Raising a lower bound a few operators at a time: the out-of-plane π electrons of methyl isocyanate with its C1–N bond stretched to 1.90 Å

Methyl isocyanate (C₂H₃NO, SMILES CN=C=O, with its heavy atoms numbered from the left), with its C1–N bond stretched from 1.41 to 1.90 Å. Bond lengths in Å: N–C3 1.19; C3–O 1.16. We keep 4 electrons in 3 localized RHF/6-31G orbitals, and freeze the other 26. Filled in the mean field: 1 = π(C3–O), 2 = π(N–C3). Empty: 3 = π*(N–C3–O).

Let a_p and b_p remove an up and a down electron from orbital p, and E_pq = a_p†a_q + b_p†b_q. Then H = Σ h_pq E_pq + ½ Σ (pq|rs) (E_pq E_rs − δ_qr E_ps) is defined by these rounded integrals, with h_pq = h_qp and (pq|rs) = (qp|rs) = (rs|pq). Any others are set to zero. That can drop small repulsion integrals. With that and the rounding, this H is only a model of the active space. Energies are in millihartree.
h11 = −1765, h22 = −1590, h33 = −1269, h12 = −109, h13 = −18, h23 = 66
(11|11) = 674, (11|22) = 283, (11|33) = 438, (22|22) = 555, (22|33) = 473, (33|33) = 528
(12|12) = 15, (13|13) = 99, (23|23) = 124
(11|12) = 5, (11|13) = 132, (11|23) = −81, (22|12) = −4, (22|13) = −75, (22|23) = 78, (33|12) = 21, (33|13) = −34, (33|23) = −30
(12|13) = −18, (12|23) = −36, (13|23) = −6

E₀ is the lowest energy of this finite-basis H for N↑ = 2 up and N↓ = 2 down electrons. Write u_p = a_p†a_p and d_p = b_p†b_p for the occupations. ⟨H⟩ is linear in the moments, the expectation values of normal-ordered products, which make up the reduced density matrices (RDMs). As H is real, we can take the state to be real, so that a product and its adjoint have the same moment. We also average every state over exchanging up and down, so that ⟨d1⟩ = ⟨u1⟩ and so on. Minimizing ⟨H⟩ over all values of the moments that meet a chosen set of necessary conditions is a semidefinite program, and gives a lower bound (the variational 2-RDM method, or bootstrap).

The N-representability conditions that we impose are:
- Sum rules: ⟨(N↑ − 2)X⟩ = ⟨(N↓ − 2)X⟩ = 0, where X is 1, a_p†a_q or b_p†b_q.
- Box bounds: a product of occupations has a moment between 0 and 1, and any other moment is within ±0.5.
- ⟨A†A⟩ ≥ 0 for each single operator A that is a product of one or two creators or annihilators.
- The square O†O has ⟨O†O⟩ ≥ 0 for every real combination O of the operators in a chosen basis, so that their moment matrix ⟨A†B⟩ is positive semidefinite. It has a block for each way of changing N↑ and N↓, up to exchanging them: a†a (with b†b and 1), a†b, aa, ba, a†a†, a†b†, a and a†. Complete blocks give the P (pair), Q (hole pair) and G (particle–hole) conditions. With only two holes, Q alone would already be exact.

This H is small enough to diagonalize, so we do that first. To make a trial state, we take the main kets of the exact lowest state, and optimize and round their amplitudes. This trial state, which we don't normalize, gives an upper bound. In its kets, pq creates the singlet pair a_p†b_q† + a_q†b_p†, and pp creates a_p†b_p†.
ψ = 100|11 22⟩ − 12|11 33⟩ − 7|22 33⟩ − 2|11 23⟩ − 2|12 33⟩ − |13 22⟩
Its energy is U ≈ −4401.137, and its correlation energy, counted from its first ket, is 22. The orbitals hold 1.99, 1.97 and 0.04 electrons. By the gap we mean U minus the lower bound, and by a gain or loss a rise or fall of the lower bound. We also solve with complete blocks beforehand, and use that bound and E₀ to judge our progress and decide when to stop.

We start with an empty basis. The bound is then −6171.

At each step we look for single operators or small groups that would rule out the current minimizer, and shortlist them, mainly by cheap estimates that use ψ. We try each candidate by solving again, and keep the one that raises the bound most per operator. Those that we show or work through are picked afterwards: the winner, and a sample that favours large gains and violations. Choices are made before rounding, and ties or very near ties are broken arbitrarily. Gains, losses and computed bounds follow from the rounded gaps, so a very small gain or loss shows as zero. Moments, matrix entries, weights and other diagnostics are each rounded from unrounded values, so they can disagree in the last digits, or show as zero when small. Numbers are computed in floating point unless they are called proved. Proved bounds are rounded outwards, and the windows between them come from the printed numbers, as do percentages. By the minimizer we mean the optimal moments, taken near their analytic centre if they aren't unique.

The dual solution is a certificate: it writes ⟨H⟩ as the bound plus nonnegative terms, such as weighted squares. A term's slack is its value in ψ, so the slacks add up to the gap and show where the bound, or ψ, falls short. In a tight certificate, an operator's square can therefore have a large weight only if the operator nearly annihilates ψ. A certificate's split into squares isn't unique, so squares that we quote in different places can come from different splits.

Step 1. The gap is 1770. We try 22 candidates, and show 10.
(a) The minimizer has ⟨d1a1†a3⟩ = −0.5 (−0.01 in ψ; coefficient 528 in ⟨H⟩, counting every term with this moment), ⟨a1†a3⟩ = 0.25 (−0.01 in ψ; coefficient −72 in ⟨H⟩), ⟨u1⟩ = 1, ⟨u3⟩ = 0, ⟨u1d1⟩ = 1 and ⟨u1d3⟩ = 0. For O = a1†b1 − a1†b3,
⟨O†O⟩ = [⟨u1⟩ − ⟨u1d1⟩] + [⟨u3⟩ − ⟨u1d3⟩] − 2[⟨a1†a3⟩ − ⟨d1a1†a3⟩] = 0.00 + 0.00 − 1.50 = −1.50, against less than 0.01 in ψ.
Adding a1†b1 and a1†b3 would constrain ⟨d1a1†a3⟩, whose box-bound term has slack 203. They gain 457.
(b) The minimizer has ⟨a1†b3†b1a3⟩ = −0.5 (0.00 in ψ; coefficient 198 in ⟨H⟩). For O = a1†b1† + 0.9 a1†b3† + 0.9 a3†b1†,
⟨O†O⟩ = [1 − 2⟨u1⟩ + ⟨u1d1⟩] + 1.62[1 − ⟨u1⟩ − ⟨u3⟩ + ⟨u1d3⟩] + 3.6[⟨d1a1†a3⟩ − ⟨a1†a3⟩] + 1.62⟨a1†b3†b1a3⟩ = 0.00 + 0.00 − 2.70 − 0.81 = −3.51, against less than 0.01 in ψ.
Adding a1†b1†, a1†b3† and a3†b1† would constrain ⟨d1a1†a3⟩ and ⟨a1†b3†b1a3⟩, whose box-bound terms have slack 203 + 99 = 302. They gain 556.
Gains from other candidates: a1†a3, d1 and d2 → 414; a1†a3, b1†b3 and d2 → 269; a1†b1† and a1†b3† → 457; a1†b1† and a3†b1† → 457; a2†b1† and a2†b3† → 207; a2†b2† and a2†b3† → 273; a2†b2†, a2†b3† and a3†b2† → 397; a2†b2† and a3†b2† → 273.
We keep a1†b1 and a1†b3. Since a1†b3 puts an electron into the nearly full π(C3–O), it nearly annihilates ψ, and its square averages to only 0.0052 there. The new certificate has a1†b3 in the square of a1†b3 − 0.85 a1†b1, with weight 486.

In tables, O combines the new operators, and perhaps some already in the basis, so that its square has a negative average at the minimizer.

Step 2. The gap is 1313. We try 22 candidates, and show 8.
Terms with most slack, taking at most one from each block: 318(0.5 − ⟨d1a2†a3⟩) has 164; 318(0.5 + ⟨d2a2†a3⟩) has 153; 248(0.5 + ⟨a2†b3†b2a3⟩) has 124.
The off-diagonal moments that lower the minimizer's energy most, relative to ψ, are ⟨a1†a2⟩ = 0.5 (0.00 in ψ; coefficient −436 in ⟨H⟩), ⟨d1a2†a3⟩ = 0.5 (−0.02 in ψ; coefficient −324 in ⟨H⟩), ⟨d2a2†a3⟩ = −0.5 (−0.02 in ψ; coefficient 312 in ⟨H⟩) and ⟨a2†b3†b2a3⟩ = −0.5 (0.00 in ψ; coefficient 248 in ⟨H⟩).
The minimizer has ⟨d2a2†a3⟩ = −0.5 (−0.02 in ψ; coefficient 312 in ⟨H⟩), ⟨a2†a3⟩ = 0.25 (−0.02 in ψ; coefficient 264 in ⟨H⟩), ⟨a2†b3†b2a3⟩ = −0.5 (0.00 in ψ; coefficient 248 in ⟨H⟩), ⟨u2⟩ = 1, ⟨u3⟩ = 0, ⟨u2d2⟩ = 1 and ⟨u2d3⟩ = 0. For O = a2†b2† + 0.9 a2†b3† + 0.9 a3†b2†,
⟨O†O⟩ = [1 − 2⟨u2⟩ + ⟨u2d2⟩] + 1.62[1 − ⟨u2⟩ − ⟨u3⟩ + ⟨u2d3⟩] + 3.6[⟨d2a2†a3⟩ − ⟨a2†a3⟩] + 1.62⟨a2†b3†b2a3⟩ = 0.00 + 0.00 − 2.70 − 0.81 = −3.51, against 0.01 in ψ.
Adding a2†b2†, a2†b3† and a3†b2† would constrain ⟨d2a2†a3⟩ and ⟨a2†b3†b2a3⟩, whose box-bound terms have slack 153 + 124 = 277. They gain 397.
Other candidates:
add | O | ⟨O†O⟩ | in ψ | gain
a1†b2 | a1†b2 + a1†b3 | −0.50 | 0.010 | 159
a2†b1, a2†b2, a2†b3 | a2†b3 − 0.8 a2†b2 + 0.6 a2†b1 | −1.8 | 0.01 | 676
a2†b2 | a1†b1 − a2†b2 | −1.0 | <0.01 | 87
a2†b2, a2†b3, a3†b3 | a2†b2 − a2†b3 − 0.9 a3†b3 | −3.3 | 0.01 | 803
a2†b3 | a1†b1 + a2†b3 | −1.0 | 0.01 | 36
a3†b3 | a1†b1 − a3†b3 | −1.0 | <0.01 | 181
b3a1, b1a2, b1a3 | b3a1 + b1a3 − 0.6 b1a2 | −1.8 | 0.40 | 258
We keep a2†b2, a2†b3 and a3†b3. Since a2†b3 puts an electron into the nearly full π(N–C3), it nearly annihilates ψ, and its square averages to only 0.014 there. The new certificate has a2†b3 in the square of a2†b3 − 0.77 a2†b2 − 0.25 a3†b3 + 0.09 a1†b1 + …, with weight 412, and its cross terms with a2†b3 supply all of the coefficient −72 of ⟨a1†b2†b1a3⟩ in ⟨H⟩.

Step 3. The gap is 510. We try 22 candidates, and show 8.
Terms with most slack: 248(0.5 + ⟨a2†b2†b3a3⟩) has 95; 198(0.5 + ⟨a1†b1†b3a3⟩) has 85; 144(0.5 − ⟨a1†b3†b2a2⟩) has 72.
Off the diagonal, the energy is lowered most by ⟨a1†a2⟩ = 0.5 (0.00 in ψ; coefficient −436 in ⟨H⟩), ⟨a2†b2†b3a3⟩ = −0.5 (−0.12 in ψ; coefficient 248 in ⟨H⟩), ⟨a1†b1†b3a3⟩ = −0.5 (−0.07 in ψ; coefficient 198 in ⟨H⟩) and ⟨a1†b3†b2a2⟩ = 0.5 (0.00 in ψ; coefficient −144 in ⟨H⟩).
The minimizer has ⟨a1†b3†b2a3⟩ = 0.5 (0.00 in ψ; coefficient −24 in ⟨H⟩), ⟨u1⟩ = 1, ⟨u2⟩ = 1, ⟨u3⟩ = 0, ⟨u1d3⟩ = 0 and ⟨u2d3⟩ = 0. For O = a2†b3† − a3†b1†,
⟨O†O⟩ = [1 − ⟨u2⟩ − ⟨u3⟩ + ⟨u2d3⟩] + [1 − ⟨u1⟩ − ⟨u3⟩ + ⟨u1d3⟩] − 2⟨a1†b3†b2a3⟩ = 0.00 + 0.00 − 1.00 = −1.00, against less than 0.01 in ψ.
Adding a2†b3† and a3†b1† would constrain ⟨a1†b3†b2a3⟩, whose box-bound term has slack 12. They gain 12. The new minimizer satisfies this square mainly by moving ⟨a1†b3†b2a3⟩ from 0.5 to 0.
Other candidates:
add | O | ⟨O†O⟩ | in ψ | gain
a1†a2, b2†b3 | a1†a2 − b2†b3 | −1.0 | 0.02 | 72
a1†b2 | a1†b2 + a2†b2 | −1.0 | <0.01 | 222
a2†b1 | a1†b1 + a2†b1 | −1.0 | 0.01 | 158
b1a1, b2a2, b3a3 | b3a3 + 0.5 b1a1 + 0.5 b2a2 | −0.75 | 0.33 | 81
a1†b1†, a2†b2†, a3†b3† | a1†b1† + a2†b2† + 0.6 a3†b3† | −1.8 | 0.16 | 212
a1†b3†, a2†b2† | a1†b3† − a2†b2† | −1.0 | 0.02 | 72
a1†b3†, a3†b2† | a1†b3† − a3†b2† | −1.0 | <0.01 | 12
We keep a1†b2, which moves an electron from π(N–C3) to π(C3–O) and flips its spin. The new certificate has a1†b2 in the square of a1†b2 + 0.38 a1†b3 + 0.37 a2†b2 + 0.2 a2†b3 + …, with weight 369, and its cross terms with a1†b2 supply all of the coefficient −144 of ⟨a1†b3†b2a2⟩ in ⟨H⟩.

Step 4. The gap is 287.6. We try 22 candidates.
Off the diagonal, the energy is lowered most by ⟨a1†a2⟩ = 0.31 (0.00 in ψ; coefficient −436 in ⟨H⟩), ⟨d1a1†a3⟩ = −0.21 (−0.01 in ψ; coefficient 528 in ⟨H⟩), ⟨a2†b2†b3a3⟩ = −0.5 (−0.12 in ψ; coefficient 248 in ⟨H⟩) and ⟨a1†b1†b3a3⟩ = −0.5 (−0.07 in ψ; coefficient 198 in ⟨H⟩).
As a check, we then solve for each operator not yet in block a†b, with these gains: a2†b1 → 74.7; a3†b1 → 106.1; a3†b2 → 80.3.
The best of these is also the best of our candidates. We keep a3†b1, which moves an electron from π(C3–O) to π*(N–C3–O) and flips its spin.

Step 5. The gap is 181.5. We try 22 candidates, and show 9.
Terms with most slack: 248(0.5 + ⟨a2†b2†b3a3⟩) has 95; 88(0.5 − ⟨d1a1†a2⟩) has 44.
(a) The minimizer has ⟨a1†b1†b2a2⟩ = −0.5 (0.01 in ψ; coefficient 30 in ⟨H⟩), ⟨a2†b2†b3a3⟩ = −0.5 (−0.12 in ψ; coefficient 248 in ⟨H⟩), ⟨u1d1⟩ = 0.42 (0.99 in ψ), ⟨u2d2⟩ = 0.70, ⟨u3d3⟩ = 0.30 and ⟨a1†b1†b3a3⟩ = −0.19. For O = b3a3 + 0.9 b1a1 + 0.9 b2a2,
⟨O†O⟩ = ⟨u3d3⟩ + 0.81⟨u1d1⟩ + 0.81⟨u2d2⟩ + 1.8⟨a1†b1†b3a3⟩ + 1.8⟨a2†b2†b3a3⟩ + 1.62⟨a1†b1†b2a2⟩ = 0.30 + 0.34 + 0.57 − 0.34 − 0.90 − 0.81 = −0.84, against 1.3 in ψ.
Adding b1a1, b2a2 and b3a3 would constrain ⟨a2†b2†b3a3⟩ and ⟨a1†b1†b2a2⟩, whose box-bound terms have slack 95 + 15 = 110. They gain 28.5.
(b) The minimizer has ⟨u2d3⟩ = 0.29 (0.01 in ψ), ⟨u2⟩ = 0.85 and ⟨u3⟩ = 0.44. For O = a2†b3 − 0.7 a3†b2,
⟨O†O⟩ = [⟨u3⟩ − ⟨u2d3⟩] + 0.49[⟨u2⟩ − ⟨u2d3⟩] + 1.4⟨a2†b2†b3a3⟩ = 0.15 + 0.27 − 0.70 = −0.28, against 0.33 in ψ.
Adding a3†b2 would constrain ⟨a2†b2†b3a3⟩, whose box-bound term has slack 95. It gains 84.6.
(c) The minimizer has ⟨u1⟩ = 0.71 (0.99 in ψ) and ⟨u1d2⟩ = 0.71. For O = a2†b1 − 0.9 a1†b2,
⟨O†O⟩ = [⟨u1⟩ − ⟨u1d2⟩] + 0.81[⟨u2⟩ − ⟨u1d2⟩] + 1.8⟨a1†b1†b2a2⟩ = 0.00 + 0.11 − 0.90 = −0.79, against 0.033 in ψ.
Adding a2†b1 would constrain ⟨d1a1†a2⟩ and ⟨a1†b1†b2a2⟩, whose box-bound terms have slack 44 + 15 = 59. It gains 71.0.
Gains from other candidates: u1, a1†a2 and b2†b1 → 35.0; a2†a3 and b3†b2 → 49.3; a3†a2 and b2†b3 → 49.3; a1†b1† and a1†b2† → 23.4; a1†b1† and a2†b2† → 15.0; a1†b1†, a2†b2† and a3†b3† → 144.7.
We keep a3†b2, which moves an electron from π(N–C3) to π*(N–C3–O) and flips its spin.

If a square averages to −v at the minimizer, forcing it up to zero should raise the bound by about kv²/2, where k is its stiffness. A new operator often gains more than that, since it allows other squares too. One extra solve gives the stiffness of every square: 1/k = gᵀ(∇²Φ)⁻¹g, where g is the gradient of that average with respect to the independent moments, and Φ = −μ Σ log det is the interior-point solver's barrier, summed over the blocks and scalar inequalities, at the central path's point with μ = gap/200. These estimates can be a poor guide, so we leave them out at steps where box bounds account for much of the gap, and out of a step's table, or its set of worked examples, if that has an estimate far above the gap.

Step 6. The gap is 96.9. We try 22 candidates, and show 8.
Terms with most slack: the square of a2†b3 − 0.72 a1†b2 − 0.58 a1†b1 − 0.57 a3†b2 + … with weight 161 has 39; 30(0.5 + ⟨a1†b1†b2a2⟩) has 15.
The minimizer has ⟨a1†b1†b2a2⟩ = −0.5 (0.01 in ψ; coefficient 30 in ⟨H⟩), ⟨u1⟩ = 0.77, ⟨u2⟩ = 0.89, ⟨u3⟩ = 0.34, ⟨u1u2⟩ = 0.66, ⟨u3a1†a2⟩ = 0.23 and ⟨d3a1†a2⟩ = −0.01. For O = b2†b1 + 0.8 a1†a2 − 0.3 d3,
⟨O†O⟩ = [⟨u1⟩ − ⟨u1u2⟩] + 0.64[⟨u2⟩ − ⟨u1u2⟩] + 0.09⟨u3⟩ + 1.6⟨a1†b1†b2a2⟩ − 0.6⟨u3a1†a2⟩ − 0.48⟨d3a1†a2⟩ = 0.11 + 0.15 + 0.03 − 0.80 − 0.14 + 0.00 = −0.65, against 0.029 in ψ.
Adding a1†a2, b2†b1 and d3 would give the enlarged matrix the lowest eigenvalue −0.37, whose eigenvector's square has stiffness 1700, which suggests a gain of 116, except that a gain can't exceed the gap. They gain 16.7.
Other candidates:
add | O | ⟨O†O⟩ | in ψ | gain
u1, a1†a2, b2†b1 | b2†b1 + 0.8 a1†a2 − 0.5 u1 | −0.91 | 0.28 | 21.5
a1†a2, b2†b1 | b2†b1 + 0.9 a1†a2 | −0.60 | 0.034 | 10.2
a2†a1, d1, b1†b2 | a2†a1 + 0.8 b1†b2 − 0.5 d1 | −0.91 | 0.28 | 21.5
a2†b1 | a2†b1 − 0.9 a1†b2 | −0.80 | 0.033 | 89.1
a1†b1†, a1†b3† | a1†b1† + 0.7 a1†b3† | −0.15 | 0.004 | 53.7
a1†b1†, a2†b2† | a1†b1† + a2†b2† | −1.0 | 0.04 | 15.0
a3†b1†, a3†b2† | a3†b2† + 0.8 a3†b1† | −0.31 | 0.001 | 41.6
We keep a2†b1, which moves an electron from π(C3–O) to π(N–C3) and flips its spin.

Step 7. The gap is 7.84. We try 20 candidates, and show 6.
The minimizer has ⟨u3⟩ = 0.037 (0.020 in ψ). For A = a1†b3† and B = a2†b3†,
⟨A†A⟩ = 1 − ⟨u1⟩ − ⟨u3⟩ + ⟨u1d3⟩ = 0.0007
⟨A†B⟩ = −⟨a1†a2⟩ + ⟨d3a1†a2⟩ = −0.0037, ⟨B†B⟩ = 1 − ⟨u2⟩ − ⟨u3⟩ + ⟨u2d3⟩ = 0.0011
So O = A + 0.9B has ⟨O†O⟩ = −0.0051, against 0.00077 in ψ.
Adding a1†b3† and a2†b3† would give eigenvalue −0.0028 and stiffness 31000, so we expect 0.12. They gain 0.13.
Other candidates:
add | lowest eigenvector of the enlarged matrix | eigenvalue −v | eigenvector's square in ψ | k | kv²/2 | gain
a1†b1†, a1†b3† | 0.7 a1†b1† + 0.7 a1†b3† | −0.0036 | 0.0020 | 85000 | 0.55 | 0.76
a1†b1†, a2†b2†, a3†b3† | 0.7 a1†b1† + 0.7 a2†b2† + 0.2 a3†b3† | −0.030 | 0.0022 | 13000 | 5.9 | 7.82
a1†b1†, a3†b3† | a1†b1† + 0.1 a3†b3† | −0.014 | 0.0025 | 40000 | 3.9 | 5.83
a2†b2†, a3†b3† | a2†b2† + 0.1 a3†b3† | −0.014 | 0.0004 | 29000 | 2.8 | 5.90
a3†b1†, a3†b2† | 0.7 a3†b1† + 0.7 a3†b2† | −0.0028 | 0.00043 | 31000 | 0.12 | 0.13
We keep a2†b2† and a3†b3†. To see why a2†b2† and a3†b3† go together, note that a2†b2†|11 33⟩ = a3†b3†|11 22⟩. These kets have amplitudes −12 and 100 in ψ, so they cancel in a2†b2† + 0.12 a3†b3†. Its square averages to 0 in ψ, against 0.014 for a2†b2† alone. The new certificate has a3†b3† in the square of a2†b2† + 0.13 a3†b3†, with weight 889, and its cross terms with a3†b3† supply 225 of the coefficient 248 of ⟨a2†b2†b3a3⟩ in ⟨H⟩.

Step 8. The gap is 1.935. We try 10 candidates, and show 7.
Terms with most slack: the square of a1†b2 + 0.81 a2†b2 + 0.79 a3†b3 − 0.65 a2†b1 + … with weight 97 has 1.50.
The minimizer has ⟨u2d2⟩ = 0.977 (0.984 in ψ). For A = a2†b2†, B = a1†b2† and C = a3†b3†,
⟨A†A⟩ = 1 − 2⟨u2⟩ + ⟨u2d2⟩ = 0.0155
⟨A†B⟩ = −⟨a1†a2⟩ + ⟨d2a1†a2⟩ = −0.0033, ⟨B†B⟩ = 1 − ⟨u1⟩ − ⟨u2⟩ + ⟨u1d2⟩ = 0.0038
⟨A†C⟩ = ⟨a2†b2†b3a3⟩ = −0.1226, ⟨B†C⟩ = ⟨a1†b2†b3a3⟩ = 0.009, ⟨C†C⟩ = 1 − 2⟨u3⟩ + ⟨u3d3⟩ = 0.97
So O = A + 0.5B + 0.12C has ⟨O†O⟩ = −0.0012, against 0.00010 in ψ.
Adding a1†b2† would give eigenvalue −0.0010 and stiffness 320000, so we expect 0.16. It gains 0.334.
Other candidates:
add | eigenvector | −v | in ψ | k | kv²/2 | gain
a1†a2, u3, d3 | 0.7 u3 − 0.7 d3 − 0.3 a1†a2 | −0.00036 | 0.0010 | 360000 | 0.023 | 0.031
u3, b1†b2, d3 | 0.7 d3 − 0.7 u3 − 0.3 b1†b2 | −0.00036 | 0.0010 | 360000 | 0.023 | 0.031
a1†b1† | 0.7 a1†b1† + 0.7 a2†b2† + 0.1 a3†b3† | −0.017 | 0.0002 | 20000 | 2.9 | 1.915
a1†b3† | 0.7 a2†b2† − 0.7 a1†b3† + 0.1 a3†b3† | −0.0047 | 0.00004 | 130000 | 1.4 | 0.877
a3†b1† | 0.7 a2†b2† − 0.7 a3†b1† + 0.1 a3†b3† | −0.0047 | 0.00004 | 130000 | 1.4 | 0.877
a3†b2† | 0.7 a3†b2† + 0.7 a2†b2† + 0.07 a3†b3† | −0.0029 | 0.00001 | 170000 | 0.71 | 0.937
We keep a1†b1†, which puts a pair into π(C3–O). Note that a1†b1†|22 33⟩ = a3†b3†|11 22⟩. These kets have amplitudes −7 and 100 in ψ, so they cancel in a1†b1† + 0.07 a3†b3†. Its square averages to 0 in ψ, against 0.0048 for a1†b1† alone. The new certificate has a1†b1† in the square of a1†b1† + 0.32 a2†b2† + 0.11 a3†b3†, with weight 501, and its cross terms with a1†b1† supply 111 of the coefficient 198 of ⟨a1†b1†b3a3⟩ in ⟨H⟩.

With 12 operators added, the bound is −4401.157 and the gap is 0.020. We stop here, because little is left to gain in this way.

Completing every block, which gives all of P, Q and G, would leave a gap of 0.020. Adding the T1 and T2 conditions as well, ⟨O†O + OO†⟩ ≥ 0 for every cubic O, would leave 0.020.

To see which of the first 7 choices still matter, we take each out of the final basis in turn:
operators | gain when added | loss if removed now
a1†b1, a1†b3 | 457 | 462
a2†b2, a2†b3, a3†b3 | 803 | 619
a1†b2 | 222 | 69.6
a3†b1 | 106.1 | 1.383
a3†b2 | 84.6 | 1.902
a2†b1 | 89.1 | 26.23
a2†b2†, a3†b3† | 5.90 | 7.82

Call an orbital full if it holds over 1.5 electrons in ψ, empty if under 0.5, and otherwise half-full. This is what the bound loses when a whole class of operators is taken out of the basis, leaving aside the constant and any linear operators:
takes electrons from | puts them into | operators | loss
full | full | 4 | 1357
empty | full | 2 | 411
full | empty | 2 | 13.44
empty | empty | 1 | 235.4
– | full, full | 2 | 7.82
– | empty, empty | 1 | 7.82

For a proof in whole numbers, we take the conditions that we chose, and leave out operators or split blocks wherever that loses little. We then search for whole numbers near their sum-of-squares certificate for 20⟨H⟩, by lattice reduction and simulated annealing. Each Gram matrix Z below is given by its lower triangle. It is positive semidefinite, since in Gaussian elimination every pivot is positive, and so Σ Z_AB ⟨A†B⟩ ≥ 0.

a1†b3: 12749
a2†b2: 1616 9693
a1†b1: −7185 −300 8993
a3†b3: −343 −2480 −1980 7550
a1†b2: 4698 1802 −604 0 5515
a2†b3: 194 −1729 1023 2696 1636 5274
a2†b1: 1085 −625 1421 240 2912 1677 2162
a3†b2: 161 −38 −303 −143 −202 −554 −196 70
a3†b1: −862 −176 380 178 −365 79 −105 −17 64
Pivots: 12749, 9488, 4904, 6086, 2588, 3174, 7.6, 0.10, 0.04

a2†b2†: 14329
a1†b1†: 3212 9940
a3†b3†: 1926 1118 310
Pivots: 14329, 9220, 0.04

Sum rules: (N↑ − 2)(−31715 + 5158 u1 + 2160 a1†a2 − 3120 a1†a3 + 5562 u2 − 5040 a2†a3 + 8398 u3 + 12533 d1 + 2034 b1†b2 − 3050 b1†b3 + 6464 d2 + 2706 b2†b3 + 17800 d3)
Subtract the averages of all these from 20⟨H⟩. For example, these coefficients of 20⟨H⟩ split as follows:
⟨a2†a3⟩: 5280 = 5652 (a†b) − 372 (sum rules)
⟨u1a2†a3⟩: −5040 = −5040 (sum rules)
⟨d1a1†a3⟩: 10560 = 13610 (a†b) − 3050 (sum rules)
⟨d1a2†a3⟩: −6480 = −9186 (a†b) + 2706 (sum rules)
⟨d2a1†a3⟩: −6000 = −2950 (a†b) − 3050 (sum rules)
⟨a1†b1†b3a3⟩: 3960 = 1724 (a†b) + 2236 (a†b†)
⟨d2a2†a3⟩: 6240 = 3534 (a†b) + 2706 (sum rules)
⟨a2†b2†b3a3⟩: 4960 = 1108 (a†b) + 3852 (a†b†)
The remainder is −88009 − 15⟨u2⟩ + 4⟨u1u3⟩, which by the box bounds is at least −88024.
So E₀ ≥ −88024/20. The computed bound was −4401.157, so this shorter proof gives up 0.043.

With the trial state, we have proved −4401.200 ≤ E₀ ≤ −4401.136, a window of 0.064, or 0.29% of ψ's correlation energy. Our earlier diagonalization gave E₀ ≈ −4401.157, so the lower bound is off by 0.043 and the upper by 0.021.